The best shape of cluster for the extended Hubbard model on the diamond lattice at n = 1/4

Spin-½ electrons move on an infinite three-dimensional lattice with sites A and B in each cell. Each cell's bonds, with the far end's cell offset in brackets, are A–B, B–A(1,0,0), B–A(0,1,0), B–A(0,0,1). Each site has four bonds.

  H = Σ_bonds [−t T_ij + V n_i n_j] + Σ_sites U d_i,

with T_ij = Σ_σ (c†_iσ c_jσ + h.c.), n_i = n_i↑ + n_i↓ and d_i = n_i↑ n_i↓. Here t = 1, V = 1 and U = 2. There are n = 1/4 electrons per site, or 1/2 per cell, and e is the ground-state energy per site.

Which of these clusters of seven sites gives the highest lower bound on e? Sites are named by position, so B100 is site B of cell (1,0,0).
  (a) A011 B011 A012 B100 A101 B101 A111
  (b) A011 B011 A012 A101 B101 B110 A111
  (c) A001 B001 A010 B010 A011 B100 A101
  (d) A000 B000 A001 B001 A010 B010 A100
  (e) A001 B001 A002 B010 A011 B011 A101
  (f) A011 B011 B100 A101 B101 A110 A111
  (g) A010 B010 A011 A100 B100 A101 A110
  (h) A011 B011 A101 B101 A110 B110 A111
  (i) A001 B001 B010 A011 B100 A101 A110

Bounds are rounded outwards (lower ones down, upper ones up). Gaps come from the printed numbers.

Averaging a ground state over the lattice's symmetries keeps its energy and gives equivalent terms equal means. All sites are equivalent. So if a cluster operator h has the same total coefficient, for each type of term, as one cell of H − μ Σ n_i, then 2e − 0.5μ = ⟨h⟩, which is at least the lowest level λ of h over all sectors of particle number and Sᶻ. Each bound has its own best μ, and a cluster's means refer to a mixture of the lowest states of h with the right density. A cell has four bonds, so with the sites numbered as listed, equal weights are:
cluster | bonds | shape | weight of a bond | of a site
(a) | 12 23 27 45 56 67 | tree | 2/3 | 2/7
(b) | 12 23 27 45 57 67 | tree | 2/3 | 2/7
(c) | 12 25 27 34 45 67 | tree | 2/3 | 2/7
(d) | 12 23 25 27 34 56 | tree | 2/3 | 2/7
(e) | 12 23 25 27 45 56 | tree | 2/3 | 2/7
(f) | 12 27 34 36 45 57 | path | 2/3 | 2/7
(g) | 12 23 27 45 56 57 | tree | 2/3 | 2/7
(h) | 12 27 34 47 56 67 | tree | 2/3 | 2/7
(i) | 12 24 26 34 37 56 57 | 6-ring, one dangling site | 4/7 | 2/7

Upper bounds come from trial states. Uncorrelated sites, filled at random so as to minimize just the on-site terms, have energy 0.125. A Hartree–Fock state with no appreciable local spins and about equal densities on all sites gives e ≤ −0.6220. Separate rods holding 3/4 of the bonds, in matrix-product states of bond dimension 50, give e ≤ −0.5378. A gap is the distance from a lower bound to −0.6220, relative to the energy 0.125 + 0.6220 = 0.7470 gained over the uncorrelated sites.

Each bound is at its best μ. N lists the particle numbers in one optimal mixture, with uncertified probabilities.
cluster | equal weights | optimized weights | gap | N | seconds
(a) | −1.0278 | −0.9337 | 42% | 1 (0.25), 2 (0.75) | 1
(b) | −1.0666 | −0.9243 | 40% | 1 (0.25), 2 (0.75) | 1
(c) | −1.0309 | −0.9298 | 41% | 1 (0.25), 2 (0.75) | 1
(d) | −1.0948 | −0.9210 | 40% | 1 (0.25), 2 (0.75) | 0.9
(e) | −1.1216 | −0.9188 | 40% | 1 (0.25), 2 (0.75) | 1
(f) | −0.9926 | −0.9399 | 43% | 1 (0.25), 2 (0.75) | 0.8
(g) | −1.0611 | −0.9285 | 41% | 1 (0.25), 2 (0.75) | 0.9
(h) | −1.0355 | −0.9274 | 41% | 1 (0.25), 2 (0.75) | 0.8
(i) | −0.9684 | −0.9280 | 41% | 1 (0.25), 2 (0.75) | 0.9

Cluster (e) is best after optimization, while with equal weights (i) is best. More bonds do not settle it: (i) has 7, against 6 in (e). Reweighting helps (e) most, by 0.2028.

The weights of (f), at μ = −3.31, round to
  h = −0.62(T_12 + T_36)/2 − 1.4(T_27 + T_34)/2 − 1.98(T_45 + T_57)/2 − 0.03(d_1 + d_6)/2 + 0.95(d_2 + d_3)/2 + 1.92(d_4 + d_7)/2 + 1.16 d_5 + 0.54(n_1 n_2 + n_3 n_6)/2 + 1.43(n_2 n_7 + n_3 n_4)/2 + 2.03(n_4 n_5 + n_5 n_7)/2 + 0.52(n_1 + n_6)/2 + 1.68(n_2 + n_3)/2 + 2.79(n_4 + n_7)/2 + 1.63 n_5.
With 0, 1, 2, … electrons the lowest levels are about 0.00, −0.226, −0.224, −0.07, 0.12, 0.49, 1.13, 2.45, 4.03, 6.52, 9.16, 13.67, 18.49, 25.38, 33.24. The proved minimum gives e ≥ [−0.2258 − 3.31 × 0.5]/2 = −0.9404. A separate certificate, not shown, has less rounded coefficients, and its own minimum over all particle numbers gives −0.9399.

The weights of (d), at μ = −3.16, round to
  h = −0.61(T_12 + T_27)/2 − 2.2(T_23 + T_25)/2 − 1.19(T_34 + T_56)/2 + 0.41(d_1 + d_7)/2 + 1.87 d_2 + 1.6(d_3 + d_5)/2 + 0.12(d_4 + d_6)/2 + 1.84(n_1 n_2 + n_2 n_7)/2 + 1.68(n_2 n_3 + n_2 n_5)/2 + 0.48(n_3 n_4 + n_5 n_6)/2 + 0.24(n_1 + n_7)/2 + 2.18 n_2 + 2.85(n_3 + n_5)/2 + 1.05(n_4 + n_6)/2.
The levels are about 0.00, −0.262, −0.262, 0.06, 0.35, 0.68, 1.06, 1.46, 1.84, 3.67, 5.76, 8.51, 11.49, 21.19, 32.64. The proved minimum gives e ≥ [−0.2623 − 3.16 × 0.5]/2 ≥ −0.9212. A separate certificate with less rounded coefficients gives −0.9210.

For (e), at μ = −3.15, h is the sum over rows of the coefficient times the average of the operators.
operators | equal share | mean at equal shares (uncertified) | optimized coefficient, rounded
T_ij, total −4:
  T_12, T_23, T_27 | 1/2 | 0.60 | −0.97
  T_25 | 1/6 | 1.00 | −2.15
  T_45, T_56 | 1/3 | 0.47 | −0.88
d_i, total 4:
  d_1, d_3, d_7 | 3/7 | 0.003 | 0.49
  d_2 | 1/7 | 0.08 | 1.82
  d_4, d_6 | 2/7 | 0.002 | 0.23
  d_5 | 1/7 | 0.04 | 1.46
n_i n_j, total 4:
  n_1 n_2, n_2 n_3, n_2 n_7 | 1/2 | 0.03 | 2.38
  n_2 n_5 | 1/6 | 0.13 | 0.47
  n_4 n_5, n_5 n_6 | 1/3 | 0.02 | 1.15
n_i, total 6.3:
  n_1, n_3, n_7 | 3/7 | 0.15 | 0.49
  n_2 | 1/7 | 0.60 | 2.55
  n_4, n_6 | 2/7 | 0.13 | 0.63
  n_5 | 1/7 | 0.44 | 2.63
The levels are about 0.00, −0.263, −0.262, 0.05, 0.35, 0.64, 0.97, 1.34, 1.70, 2.14, 2.61, 6.44, 11.28, 21.32, 32.60. The proved minimum gives e ≥ [−0.2635 − 3.15 × 0.5]/2 ≥ −0.9193. A separate certificate with less rounded coefficients gives −0.9188. Equal weights let ⟨T_25⟩ exceed ⟨T_45⟩ by 0.53, and the optimum brings both to about 0.49.

The gap 0.2968 of (e) splits among the terms of H by the difference of their uncertified means:
term | coefficient per site | mean in the bound | in the best trial state | part of the gap
T_ij | −2 | 0.4949 | 0.3719 | 0.246
d_i | 2 | 0.0097 | 0.0156 | 0.012
n_i n_j | 2 | 0.0258 | 0.0452 | 0.039

Two shapes can share H, each adding its own λ. Pairing (e) with (a), (b), (c), (d), (f), (g), (h) or (i) gains nothing at this precision.

Result: −0.9188 ≤ e ≤ −0.6220, a gap of 40%. The lower bound comes from the separate certificate for cluster (e).

With U and V tripled, the optimized bounds become (a) −0.8809, (b) −0.8420, (c) −0.8662, (d) −0.8229, (e) −0.8096, (f) −0.9029, (g) −0.8628, (h) −0.8567 and (i) −0.8600, so the lead is unchanged.